Building a superpotential for a sum of two powers in two dimensions, one function at a time

In the continuum in two dimensions, H = −∇² + V(r) (ħ = 1, mass ½), with V(r) = r² + 4r^(3/2). Bound the lowest level E with m = 0 and with |m| = 1 by factorizing H. Errors are relative to the kinetic energy.

Bounds are rounded outwards (lower ones down, upper ones up). Errors come from the printed numbers, unless stated otherwise.

For m = 0 and any φ(r), let A = d/dr − 1/(2r) + φ. On reduced radial functions H = A†A + L, where L = V + φ′ + φ/r − φ², so E ≥ inf L (Barta), as A†A ≥ 0. If the solution of Au = 0 has a finite norm and energy, it gives the upper bound ⟨L⟩. Maximizing inf L is a convex problem. Of 34 candidate terms, each step adds the one that does best and can be rounded and proved in interval arithmetic, with near ties going to the shorter formula. A few of the others, picked by rank, are compared with it, using unrounded and uncertified optima. The tables give each step's bounds, L at a few radii, and the time to round and prove the lower bound. Errors are measured from the middle of the node count's interval.

1. Alone, r/√(4 + r²) leaves an error of 7.3%. Using r/(4 + r²) instead would make it 1.7 times as large, and using r e^(−0.25r²) instead would make it 2.0 times as large. With φ = 4.54r/√(4 + r²), L = 4r^(3/2) + r² + 9.08/√(4 + r²) − 20.6116r²/(4 + r²) − 4.54r²/(4 + r²)^(3/2) ≥ 4.53, tightest at r ≈ 0 and 0.99. Here u = √r exp(−4.54√(4 + r²)).
2. Adding r e^(−5r) removes 59% of the error. That gain would be 96% as large with r/(0.04 + r²), 86% with √(1 + r) and under 1% with 1/r. With φ = 4.4r/√(4 + r²) + 0.2r e^(−5r), L = 4r^(3/2) + r² + 8.8/√(4 + r²) − 19.36r²/(4 + r²) − 4.4r²/(4 + r²)^(3/2) + 0.4e^(−5r) − r e^(−5r) − 1.76r²e^(−5r)/√(4 + r²) − 0.04r²e^(−10r) ≥ 4.618, tightest at r ≈ 0.21 and 0.81. Here u = √r exp(−4.4√(4 + r²) + 0.008e^(−5r) + 0.04r e^(−5r)).
3. Adding r e^(−0.25r²) removes 48% of the error. That gain would be 91% as large with r, under 1% with √(1 + r) and under 1% with a constant. With φ = 5.6r/√(4 + r²) + 0.3r e^(−5r) − 0.603r e^(−0.25r²), φ′ = 22.4/(4 + r²)^(3/2) + 0.3(1 − 5r)e^(−5r) + 0.3015(r² − 2)e^(−0.25r²) and L ≥ 4.648, tightest at r ≈ 0.27 and 1.0.
4. Adding r e^(−2r) removes 98% of the error. That gain would be 99.5% as large with r/√(0.25 + r²). With φ = 6.43r/√(4 + r²) − 0.053r e^(−5r) − 1.117r e^(−0.25r²) + 0.3105r e^(−2r), φ′ = 25.72/(4 + r²)^(3/2) + 0.053(5r − 1)e^(−5r) + 0.5585(r² − 2)e^(−0.25r²) + 0.3105(1 − 2r)e^(−2r) and L ≥ 4.67961, tightest at r ≈ 0.25 and 0.74.
5. Adding r removes 62% of the error. That gain would be 96% as large with r/(1 + r²). With φ = 4.4r/√(4 + r²) − 0.072r e^(−5r) − 0.665r e^(−0.25r²) + 0.33396r e^(−2r) + 0.55294r, φ′ = 17.6/(4 + r²)^(3/2) + 0.072(5r − 1)e^(−5r) + 0.3325(r² − 2)e^(−0.25r²) + 0.33396(1 − 2r)e^(−2r) + 0.55294 and L ≥ 4.6801, tightest at r ≈ 0.20, 0.52 and 1.3.

A validated node count gives 4.68039869 < E < 4.68039870, with a kinetic energy near 2.07.
step | lower | error | upper | error | L(0.05) | L(0.28) | L(0.57) | L(0.96) | L(2) | time
1 | 4.53 | 7.3% | 4.6829 | 0.12% | 4.57 | 4.73 | 4.70 | 4.53 | 7.42 | 20 ms
2 | 4.618 | 3.0% | 4.6867 | 0.30% | 4.703 | 4.627 | 4.639 | 4.643 | 7.967 | 40 ms
3 | 4.648 | 1.6% | 4.68079 | 0.019% | 4.833 | 4.650 | 4.685 | 4.651 | 5.920 | 70 ms
4 | 4.67961 | 0.038% | 4.6804002 | 0.000073% | 4.68991 | 4.67966 | 4.67993 | 4.68042 | 4.7530 | 0.1 s
5 | 4.6801 | 0.014% | 4.6803998 | 0.000053% | 4.68441 | 4.68015 | 4.68011 | 4.68020 | 4.7525 | 0.2 s

Refitting without one term multiplies the final unrounded error by 270 (r/√(4 + r²)), 7.4 (r e^(−5r)), 49 (r e^(−0.25r²)), 93 (r e^(−2r)) and 2.6 (r). At step 5 the dual optimum (uncertified), the lowest-energy distribution that these terms can't rule out, puts probabilities 0.245, 0.595 and 0.160 at r ≈ 0.196, 0.615 and 1.25. Its ⟨r⟩ ≈ 0.614 and ⟨V⟩ ≈ 2.61 compare with the true 0.613 and 2.61.

For |m| = 1, L = V + φ′ + 3φ/r − φ².

1. Alone, r/√(4 + r²) leaves an error of 5.6%. Using r^(3/4) instead would make it 1.5 times as large, and using r/(4 + r²) instead would make it 2.8 times as large. With φ = 4.3r/√(4 + r²), L = 4r^(3/2) + r² + 17.2/√(4 + r²) − 18.49r²/(4 + r²) − 4.3r²/(4 + r²)^(3/2) ≥ 8.6, tightest at r ≈ 0 and 1.0. Here u = r^(3/2) exp(−4.3√(4 + r²)).
2. Adding r e^(−0.25r²) removes 36% of the error. That gain would be 89% as large with r. With φ = 5.5r/√(4 + r²) − 0.58r e^(−0.25r²), L = 4r^(3/2) + r² + 22/√(4 + r²) − 30.25r²/(4 + r²) − 5.5r²/(4 + r²)^(3/2) − 2.32e^(−0.25r²) + 0.29r²e^(−0.25r²) + 6.38r²e^(−0.25r²)/√(4 + r²) − 0.3364r²e^(−0.5r²) ≥ 8.68, tightest at r ≈ 0 and 1.2. Here u = r^(3/2) exp(−5.5√(4 + r²) − 1.16e^(−0.25r²)).
3. Adding r e^(−2r) removes 99% of the error. That gain would be 98% as large with r^(3/4). With φ = 6.35r/√(4 + r²) − 1.126r e^(−0.25r²) + 0.1888r e^(−2r), φ′ = 25.4/(4 + r²)^(3/2) + 0.563(r² − 2)e^(−0.25r²) + 0.1888(1 − 2r)e^(−2r) and L ≥ 8.8191, tightest at r ≈ 0.46 and 0.92.

A validated node count gives 8.8208818 < E < 8.8208819, with a kinetic energy near 3.93.
step | lower | error | upper | error | L(0.2) | L(0.58) | L(0.92) | L(1.3) | L(2) | time
1 | 8.6 | 5.6% | 8.852 | 0.79% | 8.75 | 8.77 | 8.62 | 8.80 | 11.39 | 20 ms
2 | 8.68 | 3.6% | 8.8229 | 0.051% | 8.84 | 8.93 | 8.77 | 8.69 | 9.71 | 40 ms
3 | 8.8191 | 0.045% | 8.820904 | 0.00056% | 8.8336 | 8.8195 | 8.8192 | 8.8198 | 8.8845 | 90 ms

At step 3 the dual optimum (uncertified), the lowest-energy distribution that these terms can't rule out, puts probabilities 0.23, 0.53 and 0.24 at r ≈ 0.48, 0.90 and 1.5. Its ⟨r⟩ ≈ 0.947 and ⟨V⟩ ≈ 4.90 compare with the true 0.947 and 4.89.

These factorizations alone put the excitation energy between 4.1387 and 4.1409.